A ladder of bounds on the lowest ¹A₁, ³B₂ and ¹B₂ levels of He₂H₃⁵⁺ (regular pentagon, R = 1.5 bohr)

Two electrons move in the continuum around fixed nuclei: He(1), He(2), H(1), H(2) and H(3) go round a regular pentagon of side R, where R = 1.5. In atomic units Ĥ = h₁ + h₂ + 1/r₁₂, with h = −∇²/2 − 2/r_He(1) − 2/r_He(2) − 1/r_H(1) − 1/r_H(2) − 1/r_H(3). Energies omit the nuclear repulsion, 2·1/1.5 + 2·2/1.5 + 4/1.5 + 1/2.427 + 4·2/2.427 ≈ 10.375. The point group is C2v, with He(1) at (0, 0.75, −0.74), H(1) at (0, −1.21, 0.69) and H(2) at (0, 0, 1.57) and the others placed by symmetry. In each of the sectors ¹A₁ (totally symmetric), ³B₂ (transforming like y) and ¹B₂, the levels are E₀ ≤ E₁ ≤ …, with each multiplet counted once. Enclose E₀.

Bounds are rounded outwards (lower ones and ρ down, upper ones up). Percentage gaps come from the printed numbers.

The simplest bound unites the centres. With the hydrogen-like g_A = −∇²/2 − 7/r_A, h = (2/7)g_He(1) + (2/7)g_He(2) + (1/7)g_H(1) + (1/7)g_H(2) + (1/7)g_H(3), so dropping the repulsion and filling each g's shells gives at least −49 for singlets (1s²) and −30.625 for triplets (1s 2s). The states of h below −1.61 are counted by the eigenvalues above 1 of its Birman–Schwinger kernel. Expanding that in 1425 Sturmians, with a bound on the rest, shows that eigenvalue number 16 is at most 0.975, so there are only 15: 7×a₁ + 4×b₂ + 3×b₁ + a₂. Gaussian orbitals |i⟩ approximate those, and 3×b₂ + 5×a₁ + a₂ + b₁ more allow for correlation. Bounds on their residuals prove h ≥ Σ eᵢ|i⟩⟨i| − 1.61(1 − P), where P projects on all 25. These are the main ones used below, with their radius about the centre of charge, their mean inverse distance from each kind of centre (which shows where they sit) and their e:

orbital | √⟨r²⟩ | ⟨1/r_He(1)⟩ | ⟨1/r_H(1)⟩ | ⟨1/r_H(2)⟩ | e
1a₁ | 1.15 | 1.35 | 0.58 | 0.46 | −5.192
1b₂ | 1.32 | 1.38 | 0.60 | 0.43 | −4.352
2a₁ | 1.49 | 0.64 | 0.81 | 0.96 | −3.721
2b₂ | 1.73 | 0.66 | 0.93 | 0.62 | −2.984
3a₁ | 1.9 | 0.58 | 0.62 | 0.90 | −2.623
3b₂ | 2.7 | 0.54 | 0.41 | 0.33 | −2.002

¹A₁ has 12·13/2 (a₁⊗a₁) + 7·8/2 (b₂⊗b₂) + 4·5/2 (b₁⊗b₁) + 2·3/2 (a₂⊗a₂) = 119 configurations. ³B₂ has 12·7 (a₁⊗b₂) + 4·2 (b₁⊗a₂) = 92 configurations. ¹B₂ has 12·7 (a₁⊗b₂) + 4·2 (b₁⊗a₂) = 92 configurations. Without repulsion a configuration has its bare energy, the sum of its e. A state with an electron outside P is only known to lie above −5.192 − 1.61 = −6.802, a ceiling on every bound from these orbitals. Bazley's projection restores part of the repulsion: by Cauchy–Schwarz, 1/r₁₂ is at least the operator that is (Q r₁₂ Q)⁻¹ on a set Q of configurations and 0 elsewhere, so that replacement lowers every level.

Alone in Q, a configuration is lifted by 1/⟨r₁₂⟩, which is less than its true ⟨1/r₁₂⟩, while the others stay at their bare energies. The lowest few are:

sector | configuration | bare | ⟨r₁₂⟩ | bare + 1/⟨r₁₂⟩ | ⟨1/r₁₂⟩
¹A₁ | (1a₁)² | −5.192 − 5.192 = −10.384 | 1.277 | −9.60 | 1.04
¹A₁ | 1a₁ 2a₁ | −5.192 − 3.721 = −8.913 | 1.824 | −8.36 | 0.711
¹A₁ | (1b₂)² | −4.352 − 4.352 = −8.704 | 1.516 | −8.04 | 0.958
¹A₁ | 1a₁ 3a₁ | −5.192 − 2.623 = −7.815 | 2.135 | −7.35 | 0.617
³B₂ | 1a₁ 1b₂ | −5.192 − 4.352 = −9.544 | 1.767 | −8.98 | 0.637
³B₂ | 1a₁ 2b₂ | −5.192 − 2.984 = −8.176 | 2.088 | −7.70 | 0.552
³B₂ | 1b₂ 2a₁ | −4.352 − 3.721 = −8.073 | 2.054 | −7.59 | 0.557
³B₂ | 1a₁ 3b₂ | −5.192 − 2.002 = −7.194 | 2.573 | −6.81 | 0.464
¹B₂ | 1a₁ 1b₂ | −5.192 − 4.352 = −9.544 | 1.056 | −8.60 | 1.29
¹B₂ | 1a₁ 2b₂ | −5.192 − 2.984 = −8.176 | 2.047 | −7.69 | 0.651
¹B₂ | 1b₂ 2a₁ | −4.352 − 3.721 = −8.073 | 2.014 | −7.58 | 0.641
¹B₂ | 1a₁ 3b₂ | −5.192 − 2.002 = −7.194 | 2.557 | −6.80 | 0.516

With Q made of all configurations of the lowest orbitals (23 s in all), each sector's first two levels are bounded as follows:

orbitals | size of Q in ¹A₁ | E₀ ≥ | E₁ ≥ | size of Q in ³B₂ | E₀ ≥ | E₁ ≥ | size of Q in ¹B₂ | E₀ ≥ | E₁ ≥
1 | 1 | −9.601 | −8.913 | 0 | −9.544 | −8.176 | 0 | −9.544 | −8.176
2 | 2 | −9.571 | −8.913 | 1 | −8.979 | −8.176 | 1 | −8.598 | −8.176
3 | 4 | −9.561 | −8.348 | 2 | −8.977 | −8.176 | 2 | −8.594 | −8.176
4 | 6 | −9.558 | −8.338 | 4 | −8.974 | −7.700 | 4 | −8.577 | −7.720
6 | 10 | −9.553 | −8.328 | 6 | −8.971 | −7.700 | 6 | −8.573 | −7.720
9 | 20 | −9.534 | −8.321 | 11 | −8.958 | −7.695 | 11 | −8.560 | −7.714
15 | 45 | −9.528 | −8.309 | 31 | −8.951 | −7.683 | 31 | −8.540 | −7.707
20 | 79 | −9.516 | −8.301 | 56 | −8.942 | −7.675 | 56 | −8.527 | −7.700
25 | 119 | −9.499 | −8.292 | 92 | −8.932 | −7.665 | 92 | −8.484 | −7.693

For a normalized ψ of K symmetrized correlated Gaussians, λ = ⟨Ĥ⟩ is an upper bound and r = (Ĥ − λ)ψ is the residual. If λ < ρ ≤ E₁, then (Ĥ − E₀)(Ĥ − ρ) ≥ 0, which gives Temple's E₀ ≥ λ − ‖r‖²/(ρ − λ). Even with half its kinetic energy, h is certified to stay above −7.9. So with T the electrons' kinetic energy and any s > 0, Ĥ + c ≥ (T + s)/2 for c = 15.8 + s/2. Dividing the product by Ĥ + c discounts the residual's short wavelengths, and gives the weighted bound E₀ ≥ λ − μ(ρ + c)/(ρ − λ) for a certified μ ≥ 2⟨r|(T + s)⁻¹|r⟩. Both norms are rounded up far enough to cover the rounding of λ.

¹A₁ has ρ = −8.292, s = 2 and c = 16.8:

K | λ | ‖r‖² | μ | Temple's bound | weighted bound | seconds
4 | −9.391 | 5.81 | 0.130 | −14.68 | −10.398 | 0.3
8 | −9.434 | 3.82 | 0.0522 | −12.78 | −9.823 | 0.7
16 | −9.451 | 2.41 | 0.0144 | −11.54 | −9.557 | 1.5
32 | −9.4563 | 1.39 | 0.00322 | −10.66 | −9.4799 | 3.1
64 | −9.45747 | 0.580 | 0.000516 | −9.956 | −9.46124 | 7.9
128 | −9.457635 | 0.252 | 6.36×10⁻⁵ | −9.674 | −9.458100 | 33
256 | −9.4576552 | 0.108 | 8.17×10⁻⁶ | −9.5504 | −9.4577149 | 130

In the last row ρ − λ = 1.1656552, so the weighted bound subtracts 8.17×10⁻⁶·8.508/1.1656552 ≤ 0.0000597.

³B₂ has ρ = −7.665, s = 5 and c = 18.3:

K | λ | ‖r‖² | μ | Temple's bound | weighted bound | seconds
4 | −8.863 | 6.26 | 0.0870 | −14.09 | −9.636 | 0.3
8 | −8.903 | 4.26 | 0.0285 | −12.35 | −9.148 | 0.6
16 | −8.9152 | 2.16 | 0.00811 | −10.65 | −8.9842 | 1.1
32 | −8.9188 | 1.01 | 0.00162 | −9.725 | −8.9326 | 2.9
64 | −8.91951 | 0.565 | 0.000261 | −9.370 | −8.92173 | 9.4
128 | −8.919614 | 0.219 | 3.62×10⁻⁵ | −9.095 | −8.919921 | 30
256 | −8.9196265 | 0.0892 | 4.81×10⁻⁶ | −8.9908 | −8.9196673 | 120

In the last row ρ − λ = 1.2546265, so the weighted bound subtracts 4.81×10⁻⁶·10.635/1.2546265 ≤ 0.0000408.

¹B₂ has ρ = −7.693, s = 5 and c = 18.3:

K | λ | ‖r‖² | μ | Temple's bound | weighted bound | seconds
4 | −8.319 | 5.65 | 0.113 | −17.35 | −10.234 | 0.3
8 | −8.369 | 4.29 | 0.0500 | −14.72 | −9.154 | 0.7
16 | −8.391 | 2.33 | 0.0165 | −11.73 | −8.642 | 1.5
32 | −8.3995 | 1.42 | 0.00387 | −10.41 | −8.4577 | 3.7
64 | −8.4011 | 0.646 | 0.000706 | −9.314 | −8.4117 | 9.2
128 | −8.40142 | 0.326 | 9.42×10⁻⁵ | −8.862 | −8.40284 | 32
256 | −8.401454 | 0.0938 | 1.42×10⁻⁵ | −8.534 | −8.401667 | 120

In the last row ρ − λ = 0.708454, so the weighted bound subtracts 1.42×10⁻⁵·10.607/0.708454 ≤ 0.000213.

Here are the lower bounds together. In brackets is each one's gap to the best upper bound, relative to the ionization energy (the ion's ground energy, from a separate trial function, less this level's upper bound: −5.190 + 9.457 = 4.267 for ¹A₁, −5.190 + 8.919 = 3.729 for ³B₂, −5.190 + 8.401 = 3.211 for ¹B₂).

method | ¹A₁ | ³B₂ | ¹B₂
united centres | −49 (927%) | −30.625 (582%) | −49 (1264%)
bare | −10.384 (22%) | −9.544 (17%) | −9.544 (36%)
Bazley, one configuration | −9.601 (3.4%) | −8.979 (1.6%) | −8.598 (6.1%)
Bazley, 25 orbitals | −9.499 (0.97%) | −8.932 (0.33%) | −8.484 (2.6%)
Temple | −9.5504 (2.2%) | −8.9908 (1.9%) | −8.534 (4.1%)
weighted | −9.4577149 (0.0014%) | −8.9196673 (0.0011%) | −8.401667 (0.0066%)
E₀ ∈ | [−9.4577149, −9.4576552] | [−8.9196673, −8.9196265] | [−8.401667, −8.401454]

³B₂ − ¹A₁ is in [0.5379879, 0.5380884], and the first row whose bound on ³B₂ proves that order is "Bazley, one configuration". ¹B₂ − ¹A₁ is in [1.0559882, 1.0562609], and the first row whose bound on ¹B₂ proves that order is "Bazley, one configuration". Adding at least 10.374 for the centres puts ¹A₁ above 0.916, at least 4.916 above separated ground-state He⁺ + He⁺ + H⁺ + H⁺ + H⁺ (−2 − 2 = −4). Adding at least 10.374 for the centres puts ³B₂ above 1.454, at least 5.454 above separated ground-state He⁺ + He⁺ + H⁺ + H⁺ + H⁺. The lowest triplet is ³B₂, as the same methods give ³A₁ ≥ −8.387, ³B₁ ≥ −7.565 and ³A₂ ≥ −6.896. The last trial functions have these means, which are not bounds (Σ runs over the electrons, and equivalent centres are averaged):

state | kinetic energy | r₁₂ | 1/r₁₂ | Σ1/r_He(1) | Σ1/r_H(1) | Σ1/r_H(2)
¹A₁ | 3.338 | 1.52 | 0.824 | 2.575 | 1.191 | 0.938
³B₂ | 4.379 | 1.86 | 0.603 | 2.651 | 1.202 | 0.896
¹B₂ | 3.646 | 1.33 | 0.994 | 2.398 | 1.254 | 0.940